A lower bound worked in full for bromosilylene (HSiBr) with Si–Br at 4.5 Å, (4e, 4o)

The model geometry is Cs, with these bond lengths in Å: Si–Br 2.25; Si–H 1.54. Angle: H–Si–Br 94°. From there Si–Br is set to 4.5 Å, the pieces moving rigidly. H is the Coulomb Hamiltonian of 4 electrons in the 4 natural orbitals of a ¹A′ CASSCF/def2-SVP solution, with 23 inner orbitals (17 a′, 6 a″) kept full.

Orbitals (Cs labels; main atomic weights):
1 (a′): on Si; Si 3s 74%, Si 3p 23%
2 (a′): σ(Si–Br); Br 4p 56%, Si 3p 44%
3 (a′): σ*(Si–Br); Si 3p 55%, Br 4p 45%
4 (a″): Si 3pπ

With E_pq = Σ_σ a†_pσ a_qσ, and leaving out the constant energy of the nuclei and inner orbitals, H = Σ h_pq E_pq + ½ Σ (pq|rs)(E_pq E_rs − δ_qr E_ps). The integrals below, rounded to whole millihartrees (mEh), define this finite model, whose lower bounds say nothing about the continuum. Those not related to them by permutation symmetry are zero.
h₁₁ = −1308, h₂₂ = −965, h₃₃ = −963, h₄₄ = −1064, h₁₂ = 4, h₁₃ = −20, h₂₃ = 89
(11|11) = 427, (22|22) = 274, (33|33) = 272, (44|44) = 448, (11|22) = 223, (11|33) = 249, (11|44) = 417, (22|33) = 270, (22|44) = 218, (33|44) = 243
(12|12) = 29, (13|13) = 36, (14|14) = 98, (23|23) = 141, (24|24) = 9, (34|34) = 11
(11|12) = 9, (11|13) = 6, (11|23) = −113, (12|13) = −31, (12|22) = −8, (12|23) = −12, (12|33) = −6, (12|44) = 11, (13|22) = 6, (13|23) = 1, (13|33) = 6, (13|44) = 4, (14|24) = 5, (22|23) = 42, (23|33) = 17, (23|44) = −111, (24|34) = −10

Enclose its lowest singlet energy E by a trial state and a certificate short enough to check.

Energy bounds are rounded outwards (lower ones down, upper ones up), and floors on eigenvalues and the certificate's constant are rounded down. Gaps come from the printed energies.

The determinant Φ with occupations |2200⟩ has E₀ = 2h₁₁ + 2h₂₂ + (11|11) + (22|22) + 4(11|22) − 2(12|12) = −3011. These orthogonal functions have its spin:
E₃₂²Φ/2, with coupling to Φ (23|23) = 141, lies −2h₂₂ + 2h₃₃ − (22|22) + (33|33) − 4(11|22) + 4(11|33) + 2(12|12) − 2(13|13) = 92 above it
E₄₁²Φ/2, with coupling to Φ (14|14) = 98, lies −2h₁₁ + 2h₄₄ − (11|11) + (44|44) − 4(11|22) + 4(22|44) + 2(12|12) − 2(24|24) = 529 above it
E₃₁²E₄₂²Φ/4, with coupling to Φ 0
On Φ and these, H − E₀ has the lower triangle [0; 141, 92; 98, 0, 529; 0, 98, 141, 627]. The coefficients 1, −0.73, −0.18, 0.13 give E ≤ −3011 − 189.5765/1.5822 ≤ −3130.81. Full CI, which is numerically exact, gives E ≤ −3131.161, so the correlation energy E₀ − E is 120.161 mEh.

On 4 electrons, H is a sum over pairs of K = (h + h′)/3 + v, where h and h′ act on the pair's two electrons and v is their repulsion. A singlet has on average 3 singlet and 3 triplet pairs. Each costs at least K's lowest eigenvalue for its spin (the D condition). The normalized pair 11 has 2×(−1308)/3 + 427 = −445.0, and 12 has (−1308 − 965)/3 + 223 ± 29. Here are K's blocks, as rounded lower triangles, each with a floor on its eigenvalues that was proved by exact elimination.
Singlet 11, 12, 13, 22, 23, 33, 44: [−445.0; 14.6, −505.7; −0.9, −114.3, −472.0; 29.0, −9.4, −17.0, −369.3; −43.8, −12.7, −3.7, 101.4, −231.7; 36.0, 1.4, −0.9, 141.0, 66.0, −370.0; 98.0, 7.1, 0, 9.0, −14.1, 11.0, −261.3] ≥ −607.5
Singlet 14, 24, 34: [−275.7; 17.3, −449.3; −2.7, −91.3, −421.7] ≥ −528.4
Triplet 12, 13, 23: [−563.7; −52.3, −544.0; −11.3, −5.7, −513.7] ≥ −608.7
Triplet 14, 24, 34: [−471.7; 7.3, −467.3; −2.7, −71.3, −443.7] ≥ −528.1
So E ≥ −3×607.5 − 3×608.7 = −3648.6, a gap of 431% of the correlation energy.

Holes give the Q condition. The full shell has the Fock elements F₁₁ = −1308 + 427 + 2×223 − 29 + 2×249 − 36 + 2×417 − 98 = 734, F₂₂ = −965 + 274 + 2×223 − 29 + 2×270 − 141 + 2×218 − 9 = 552, F₃₃ = −963 + 272 + 2×249 − 36 + 2×270 − 141 + 2×243 − 11 = 645, F₄₄ = −1064 + 448 + 2×417 − 98 + 2×218 − 9 + 2×243 − 11 = 1022, F₁₂ = 9, F₁₃ = 24 and F₂₃ = −259, and the energy tr(h + F) = −1347. Its 4 holes have −F for h and the same repulsion, and form 3 singlet and 3 triplet pairs.
Singlet 11, 12, 13, 22, 23, 33, 44: [−62.3; 8.5, −176.7; −2.8, −57.7, −174.7; 29.0, −15.6, −17.0, −94.0; −43.8, −14.0, −8.0, 181.5, 12.0; 36.0, 1.4, −2.8, 141.0, 146.1, −158.0; 98.0, 7.1, 0, 9.0, −14.1, 11.0, −233.3] ≥ −280.7
Singlet 14, 24, 34: [−70.3; 13.0, −297.7; −4.0, −34.7, −301.7] ≥ −334.6
Triplet 12, 13, 23: [−234.7; 4.3, −246.7; −10.0, −10.0, −270.0] ≥ −275.4
Triplet 14, 24, 34: [−266.3; 3.0, −315.7; −4.0, −14.7, −323.7] ≥ −335.0
So E ≥ −1347 − 3×334.6 − 3×335.0 = −3355.8, a gap of 187%.

Subtracting squares first does better. Let γ_pq = ⟨E_pq⟩ and Γ_pq,rs = Σ_στ ⟨a†_pσ a†_qτ a_sτ a_rσ⟩ = Γ_qp,sr = Γ_rs,pq in a real state, so that ⟨H⟩ = Σ h_pq γ_pq + ½ Σ (pr|qs) Γ_pq,rs. ‖B‖² is ⟨B†B⟩ summed over any spin components, P†_pq = a†_p↑a†_q↓ + a†_q↑a†_p↓ (one term if p = q), and σ_pq = a†_p σ a_q with Pauli's matrices.
s₁ = ‖P†₂₂ + 0.85P†₂₃ + 0.72P†₃₃‖² = 2.9634 − 1.7225γ₂₂ − 1.2409γ₃₃ − 2.924γ₂₃ + 0.5Γ₂₂,₂₂ + 0.7225Γ₂₃,₂₃ + 0.7225Γ₂₃,₃₂ + 0.2592Γ₃₃,₃₃ + 1.7Γ₂₂,₂₃ + 0.72Γ₂₂,₃₃ + 1.224Γ₂₃,₃₃
s₂ = ‖E₁₃ − 0.53E₁₂ + 0.31E₃₁ − 0.26E₂₁‖² = 0.1637γ₁₁ + 0.2809γ₂₂ + γ₃₃ − 1.06γ₂₃ + 0.3485Γ₁₂,₂₁ + 1.0961Γ₁₃,₃₁ + 0.2756Γ₁₁,₂₂ − 0.8486Γ₁₁,₂₃ + 0.62Γ₁₁,₃₃ − 1.2212Γ₁₂,₃₁
s₃ = ‖P†₁₄‖² = 2 − γ₁₁ − γ₄₄ + Γ₁₄,₁₄ + Γ₁₄,₄₁
s₄ = ‖σ₁₂ + 0.91σ₁₃ + 0.11σ₂₂‖² = 3.0363γ₂₂ + 2.4843γ₃₃ + 5.46γ₂₃ − 2Γ₁₂,₁₂ − Γ₁₂,₂₁ − 1.6562Γ₁₃,₁₃ − 0.8281Γ₁₃,₃₁ − 0.0363Γ₂₂,₂₂ − 3.64Γ₁₂,₁₃ − 0.66Γ₁₂,₂₂ − 0.4004Γ₁₂,₂₃ − 1.82Γ₁₂,₃₁ − 0.2002Γ₁₂,₃₂
s₅ = ‖E₁₂ − 0.44E₂₃ − 0.36E₃₂ + 0.21E₂₁‖² = 0.0441γ₁₁ + 1.1296γ₂₂ + 0.1936γ₃₃ − 0.1848γ₁₃ + 1.0441Γ₁₂,₂₁ + 0.3232Γ₂₃,₃₂ + 0.42Γ₁₁,₂₂ − 0.9048Γ₁₂,₂₃ − 1.0312Γ₁₃,₂₂ + 0.3168Γ₂₂,₃₃
s₆ = ‖σ₁₁ − 0.18σ₁₂‖² = 3γ₁₁ + 0.0972γ₂₂ − 1.08γ₁₂ − 3Γ₁₁,₁₁ − 0.0648Γ₁₂,₁₂ − 0.0324Γ₁₂,₂₁ + 1.08Γ₁₁,₁₂
s₇ = ‖P†₁₁ + 0.25P†₄₄‖² = 1.0625 − γ₁₁ − 0.0625γ₄₄ + 0.5Γ₁₁,₁₁ + 0.03125Γ₄₄,₄₄ + 0.25Γ₁₁,₄₄
s₈ = ‖P†₁₁ − 0.63P†₂₃‖² = 1.7938 − γ₁₁ − 0.3969γ₂₂ − 0.3969γ₃₃ + 0.5Γ₁₁,₁₁ + 0.3969Γ₂₃,₂₃ + 0.3969Γ₂₃,₃₂ − 1.26Γ₁₁,₂₃
s₉ = ‖E₁₄ + 0.25E₄₁‖² = 0.0625γ₁₁ + γ₄₄ + 1.0625Γ₁₄,₄₁ + 0.5Γ₁₁,₄₄

In ⟨H⟩ − 142s₁ − 39s₂ − 36.4s₃ − 8s₄ − 23s₅ − 24.4s₆ − 162.3s₇ − 28s₈ − 35.7s₉, these coefficients change:
constant: −2.9634×142 − 2×36.4 − 1.0625×162.3 − 1.7938×28 ≥ −716.28
γ₁₁: −1308 − 0.1637×39 + 36.4 − 0.0441×23 − 3×24.4 + 162.3 + 28 − 0.0625×35.7 ≈ −1164.13
γ₂₂: −965 + 1.7225×142 − 0.2809×39 − 3.0363×8 − 1.1296×23 − 0.0972×24.4 + 0.3969×28 ≈ −772.89
γ₃₃: −963 + 1.2409×142 − 39 − 2.4843×8 − 0.1936×23 + 0.3969×28 ≈ −839.01
γ₄₄: −1064 + 36.4 + 0.0625×162.3 − 35.7 ≈ −1053.16
γ₁₂: 8 + 1.08×24.4 ≈ 34.35
γ₁₃: −40 + 0.1848×23 ≈ −35.75
γ₂₃: 178 + 2.924×142 + 1.06×39 − 5.46×8 ≈ 590.87
Γ₁₁,₁₁: 213.5 + 3×24.4 − 0.5×162.3 − 0.5×28 = 191.55
Γ₁₂,₁₂: 223 + 2×8 + 0.0648×24.4 ≈ 240.58
Γ₁₂,₂₁: 29 − 0.3485×39 + 8 − 1.0441×23 + 0.0324×24.4 ≈ 0.18
Γ₁₃,₁₃: 249 + 1.6562×8 ≈ 262.25
Γ₁₃,₃₁: 36 − 1.0961×39 + 0.8281×8 ≈ −0.12
Γ₁₄,₁₄: 417 − 36.4 = 380.6
Γ₁₄,₄₁: 98 − 36.4 − 1.0625×35.7 ≈ 23.67
Γ₂₂,₂₂: 137 − 0.5×142 + 0.0363×8 ≈ 66.29
Γ₂₃,₂₃: 270 − 0.7225×142 − 0.3969×28 ≈ 156.29
Γ₂₃,₃₂: 141 − 0.7225×142 − 0.3232×23 − 0.3969×28 ≈ 19.86
Γ₃₃,₃₃: 136 − 0.2592×142 ≈ 99.19
Γ₄₄,₄₄: 224 − 0.03125×162.3 ≈ 218.93
Γ₁₁,₁₂: 18 − 1.08×24.4 ≈ −8.35
Γ₁₁,₂₂: 29 − 0.2756×39 − 0.42×23 ≈ 8.59
Γ₁₁,₂₃: −62 + 0.8486×39 + 1.26×28 ≈ 6.38
Γ₁₁,₃₃: 36 − 0.62×39 = 11.82
Γ₁₁,₄₄: 98 − 0.25×162.3 − 0.5×35.7 ≈ 39.58
Γ₁₂,₁₃: −226 + 3.64×8 = −196.88
Γ₁₂,₂₂: −16 + 0.66×8 = −10.72
Γ₁₂,₂₃: −24 + 0.4004×8 + 0.9048×23 ≈ 0.01
Γ₁₂,₃₁: −62 + 1.2212×39 + 1.82×8 ≈ 0.19
Γ₁₂,₃₂: 12 + 0.2002×8 ≈ 13.6
Γ₁₃,₂₂: −24 + 1.0312×23 ≈ −0.28
Γ₂₂,₂₃: 84 − 1.7×142 = −157.4
Γ₂₂,₃₃: 141 − 0.72×142 − 0.3168×23 ≈ 31.47
Γ₂₃,₃₃: 34 − 1.224×142 ≈ −139.81
Sharing each, unrounded, among its equal moments gives new integrals, and a new K.
Singlet 11, 12, 13, 22, 23, 33, 44: [−392.99; 2.19, −404.91; 0.06, 0.13, −405.59; 8.59, 0.52, −0.20, −382.68; 4.51, 0.85, 0.73, 27.97, −361.15; 11.82, 1.41, 0.06, 31.47, 40.41, −360.95; 39.58, 7.07, 0, 9.00, −14.14, 11.00, −264.25] ≥ −405.82
Singlet 14, 24, 34: [−334.83; 21.73, −381.68; −1.96, −22.52, −376.72] ≥ −405.26
Triplet 12, 13, 23: [−405.28; −0.06, −405.34; −0.84, −1.27, −400.87] ≥ −405.85
Triplet 14, 24, 34: [−382.16; 11.73, −399.68; −1.96, −2.52, −398.72] ≥ −405.84
So E ≥ −716.28 − 3×405.82 − 3×405.85 = −3151.29, a gap of 17%, and with the short trial state −3151.29 ≤ E ≤ −3130.81.

What each square buys, with the weights optimized afresh each time:
square | E ≥ with those up to it | E ≥ with all but it
s₁ | −3360 | −3447
s₂ | −3337 | −3219.4
s₃ | −3294.3 | −3163.8
s₄ | −3256.0 | −3192.1
s₅ | −3216.7 | −3219.5
s₆ | −3194.7 | −3214.3
s₇ | −3172.5 | −3178.3
s₈ | −3160.4 | −3170.2
s₉ | −3150.6 | −3160.4

A semidefinite program over all squares of aa, a†a† and a†a (DQG) certifies −3131.683 (a gap of 0.43%, in 0.03 s). Adding T1 and T2′, the sums of two squares of cubic operators whose three-electron terms cancel, gives −3131.162 (within 0.002 mEh).